Two bosons and an impurity in a one-dimensional trap

Two identical bosons A of mass 1 and an atom B of mass 2 move on a continuous line, each in a harmonic trap with ħ = ω = 1. Pairs repel by gδ(x − x′), with g(AA) = 3 and g(AB) = 5. E is the third level of even parity of the internal motion, without the centre of mass's ½.

Bounds are rounded outwards (lower ones down, upper ones up). Gaps come from the printed numbers.

In mass-scaled coordinates this is a plane oscillator, where a pair of reduced mass μ makes a δ line of strength γ = g√μ: 3√(1/2) = 2.1213 for AA and 5√(2/3) = 4.0825 for AB. Each ordering fills a wedge of angle φ, with cos²φ = (1/2) × (2/3)/1² = 1/3 (54.736°) for AAB and cos²φ = (2/3) × (2/3)/2² = 1/9 (70.529°) for ABA. Free levels are 1, 3, 3, 5, 5, 5, 7, 7, …, and hard cores on all three pairs give 3 + 180°/70.529° in ABA, so 3 ≤ E ≤ 5.553.

In the free states with (2, 0) and (0, 2) quanta along and across AA, √π V = 2.1213 × [[1, 0], [0, 1/2]] + 2 × 4.0825 × [[1/3, 1/3], [1/3, 1/2]] ≈ [[4.843, 2.722], [2.722, 5.143]], with eigenvalues 2.267 and 7.719, so first order estimates 3 + 7.719/√π = 7.355, beyond even the hard-core value.

Weinstein weakens each line by letting it act on only n Hermite modes. With G their free resolvent, each negative eigenvalue of 1/γ + G(ε) is a level lifted above ε. Take ε = 4.2 and the mode exp(−x²/2), which leaves 3.7 for the motion across. On one line G = Γ(−1.6)/2Γ(−1.1) = 0.1189. Between lines √π G = Σⱼ C(2j, j) 4⁻ʲ cos²ʲφ/(2j + 1 − ε):
AA and AB: −1/3.2 − (1/6)/1.2 + (1/24)/0.8 + (5/432)/2.8 + (35/10368)/4.8 + …, so the whole series gives G = −0.2224
AB and the other AB: −1/3.2 − (1/18)/1.2 + (1/216)/0.8 + (5/11664)/2.8 + 4.17×10⁻⁵/4.8 + …, so G = −0.1991.
On AA and the normalized sum of the AB modes (whose coupling to AA gains √2), 1/γ + G = [[0.4714 + 0.1189, −0.3145], [−0.3145, 0.2449 + 0.1189 − 0.1991]], with eigenvalues −0.0022 and 0.757. Of three free levels under 4.2, two can stay, so E ≥ 4.2. At 4.25, [[0.622, −0.303], [−0.303, 0.200]] lifts zero of three, too few.

Rayleigh–Ritz with polynomials in each wedge's polar coordinates gives upper bounds. Gaps are relative to the shift from 3, about 1.89.
n | trial functions | lower | upper | gap | time
1 | hard cores | 4.20 | 5.56 | 72% | 40 ms
2 | hard cores | 4.27 | 5.56 | 68% | 40 ms
4 | 45 | 4.861 | 4.890 | 1.5% | 50 ms
8 | 91 | 4.8850 | 4.8897 | 0.25% | 70 ms
16 | 191 | 4.8885 | 4.8897 | 0.063% | 0.12 s
32 | 305 | 4.88935 | 4.88968 | 0.017% | 0.31 s
So 4.88935 ≤ E ≤ 4.88968. Eight modes give 4.298 without AA (whose trial ⟨V⟩ is 0.207) and 3.599 without AB (whose trial ⟨V⟩ is 0.490).

The same methods enclose the other low levels of this symmetry.
level | free | bounds (lower at n = 8) | all cores hard
lowest | 1 | [3.0168, 3.0181] | 1 + 180°/70.529° ≈ 3.552 in ABA
second | 3 | [3.548320, 3.548369] | 1 + 180°/54.736° ≈ 4.289 in AAB
fourth | 5 | [5.501028, 5.501122] | 3 + 180°/54.736° ≈ 6.289 in AAB
fifth | 5 | [6.358949, 6.358956] | 5 + 180°/70.529° ≈ 7.552 in ABA
sixth | 5 | [6.774, 6.786] | 1 + 360°/54.736° ≈ 7.577 in AAB

Scaling all couplings:
g(AA), g(AB) | lower at n = 16 | upper
0.3, 0.5 | 3.394373 | 3.394441
1.5, 2.5 | 4.3566 | 4.3578
6, 10 | 5.26306 | 5.26356
30, 50 | 5.505029 | 5.505104